Seven quantum particles joined as a network of 12 bonds: bounds from springs

Seven distinguishable particles of mass 1 move in the three-dimensional continuum at zero total momentum. They are bonded along 14, 16, 23, 26, 27, 35, 37, 45, 47, 56, 57, 67, and H = Σpᵢ²/2mᵢ + Σ_bonds v(r), with ħ = 1. Bound the ground-state energy E for v = ln r and v = r⁴.

Bounds are rounded outwards (lower ones down, upper ones up), and the constants in their formulas in the safe direction. Percentages come from the printed numbers.

If the kinetic energy is at least Σap², with each p conjugate to its bond, then E is at least the sum of the lowest levels e(a) of ap² + v. The naive split divides each particle's 1/2m equally among its bonds. Any springs kr²/2 on the bonds give a split that wastes nothing: if their ground state has ⟨r²⟩ = (3/2)D on a bond, then a = kD²/2 and p = Σₗ⟨rₗ·r⟩pₗ/⟨r²⟩ (optimized Hall–Post). In the tables D, a and e are rounded down in turn, and sums count each bond of a row. For k = 1 the normal modes' z = ω² solve (z − 4)(z⁵ − 20z⁴ + 152z³ − 544z² + 909z − 560) = 0, and are 1.52, 2.78, 3.67, 4, 5.77, 6.26, so Σω = ΣD ≈ 11.72.
bonds | naive a | D | a
14 | 1/4 + 1/6 = 5/12 | 1.12401 | 0.63169
16 | 1/4 + 1/8 = 3/8 | 1.10021 | 0.60523
23 | 1/6 + 1/6 = 1/3 | 1.02114 | 0.52136
26 | 1/6 + 1/8 = 7/24 | 0.98934 | 0.48939
27 | 1/6 + 1/10 = 4/15 | 0.93397 | 0.43614
35 | 1/6 + 1/8 = 7/24 | 0.98429 | 0.48441
37 | 1/6 + 1/10 = 4/15 | 0.93159 | 0.43392
45 | 1/6 + 1/8 = 7/24 | 0.98934 | 0.48939
47 | 1/6 + 1/10 = 4/15 | 0.96636 | 0.46692
56 | 1/8 + 1/8 = 1/4 | 0.93242 | 0.43470
57 | 1/8 + 1/10 = 9/40 | 0.86432 | 0.37352
67 | 1/8 + 1/10 = 9/40 | 0.88282 | 0.38968

For v = ln r, scaling gives e(a) ≥ 1.04433 + (ln a)/2. The best springs obey k ∝ 1/D, solved by iteration (0.06 s) and rounded.
bond | naive e | e at k = 1 | tuned k | D | a | e
14 | 0.6065 | 0.8146 | 0.67 | 1.33455 | 0.59664 | 0.7861
16 | 0.5539 | 0.7932 | 0.7 | 1.28864 | 0.58120 | 0.7729
23 | 0.4950 | 0.7186 | 0.81 | 1.11159 | 0.50043 | 0.6981
26 | 0.4282 | 0.6870 | 0.84 | 1.06773 | 0.47881 | 0.6761
27 | 0.3834 | 0.6294 | 0.9 | 0.99332 | 0.44400 | 0.6383
35 | 0.4282 | 0.6819 | 0.85 | 1.05345 | 0.47164 | 0.6685
37 | 0.3834 | 0.6268 | 0.91 | 0.98738 | 0.44358 | 0.6378
45 | 0.4282 | 0.6870 | 0.83 | 1.08025 | 0.48428 | 0.6817
47 | 0.3834 | 0.6635 | 0.86 | 1.04816 | 0.47241 | 0.6693
56 | 0.3511 | 0.6277 | 0.91 | 0.98850 | 0.44459 | 0.6390
57 | 0.2985 | 0.5519 | 1 | 0.89732 | 0.40259 | 0.5894
67 | 0.2985 | 0.5731 | 0.97 | 0.92632 | 0.41616 | 0.6059
Summing over bonds gives E ≥ 5.0383 (naive), 8.0547 (k = 1) and 8.0631 (tuned k). Parabolas α + 0.551 kr²/2 that touch v lie above it, so envelope theory gives Σα + (3/2)Σω ≤ −1.4407 + 16.1624 × √0.551, and E ≤ 10.5566. A Gaussian with variances sD has ⟨H⟩ ≤ 4.0406/s + 6 ln s + 4.7149, so E ≤ 8.3428 at s = 0.673. Write it as exp(−ρ²/4s). Any function of this hyperradius ρ sees at most −0.89792∇² + 12 ln ρ − 12.287 in 18 dimensions, the operator that reproduces those terms, so E ≤ 8.2883.
Thus 8.0631 ≤ E ≤ 8.2883. Relative to ⟨T⟩ = 6, the three splits fall short by 54%, 3.9% and 3.8%, and the envelope misses by 38%. Tuning the springs closes 4% of the gap left at k = 1.

For v = r⁴, scaling gives e(a) ≥ 3.79967 a^(2/3). The best springs obey k ∝ D, solved by iteration (0.06 s) and rounded.
bond | naive e | e at k = 1 | tuned k | D | a | e
14 | 2.119 | 2.79736 | 1 | 1.13777 | 0.64726 | 2.84314
16 | 1.975 | 2.71868 | 0.98 | 1.12162 | 0.61643 | 2.75212
23 | 1.826 | 2.46133 | 0.94 | 1.06748 | 0.53557 | 2.50585
26 | 1.671 | 2.35965 | 0.92 | 1.04090 | 0.49839 | 2.38850
27 | 1.574 | 2.18522 | 0.87 | 0.99338 | 0.42925 | 2.16215
35 | 1.671 | 2.34362 | 0.91 | 1.04058 | 0.49267 | 2.37019
37 | 1.574 | 2.17780 | 0.87 | 0.99182 | 0.42791 | 2.15764
45 | 1.671 | 2.35965 | 0.91 | 1.03949 | 0.49164 | 2.36688
47 | 1.574 | 2.28686 | 0.9 | 1.01876 | 0.46704 | 2.28725
56 | 1.507 | 2.18041 | 0.87 | 0.99349 | 0.42935 | 2.16248
57 | 1.405 | 1.97070 | 0.82 | 0.93219 | 0.35628 | 1.90959
67 | 1.405 | 2.02714 | 0.83 | 0.94758 | 0.37263 | 1.96757
Summing over bonds gives E ≥ 19.972 (naive), 27.86842 (k = 1) and 27.87336 (tuned k). Parabolas α + 3.6 kr²/2 that touch v lie below it, so envelope theory gives Σα + (3/2)Σω ≥ −7.929 + 16.725 × √3.6, and E ≥ 23.804. A Gaussian with variances sD has ⟨H⟩ ≤ 4.1814/s + 190.52 s², so E ≤ 28.225 at s = 0.222. Functions of its hyperradius see at most −0.92920∇² + 0.52923 ρ⁴ in 18 dimensions, so E ≤ 28.132.
Thus 27.87336 ≤ E ≤ 28.132. Relative to the best upper bound, the three splits fall short by 29%, 0.94% and 0.92%, and the envelope misses by 15%. Tuning the springs closes 2% of the gap left at k = 1.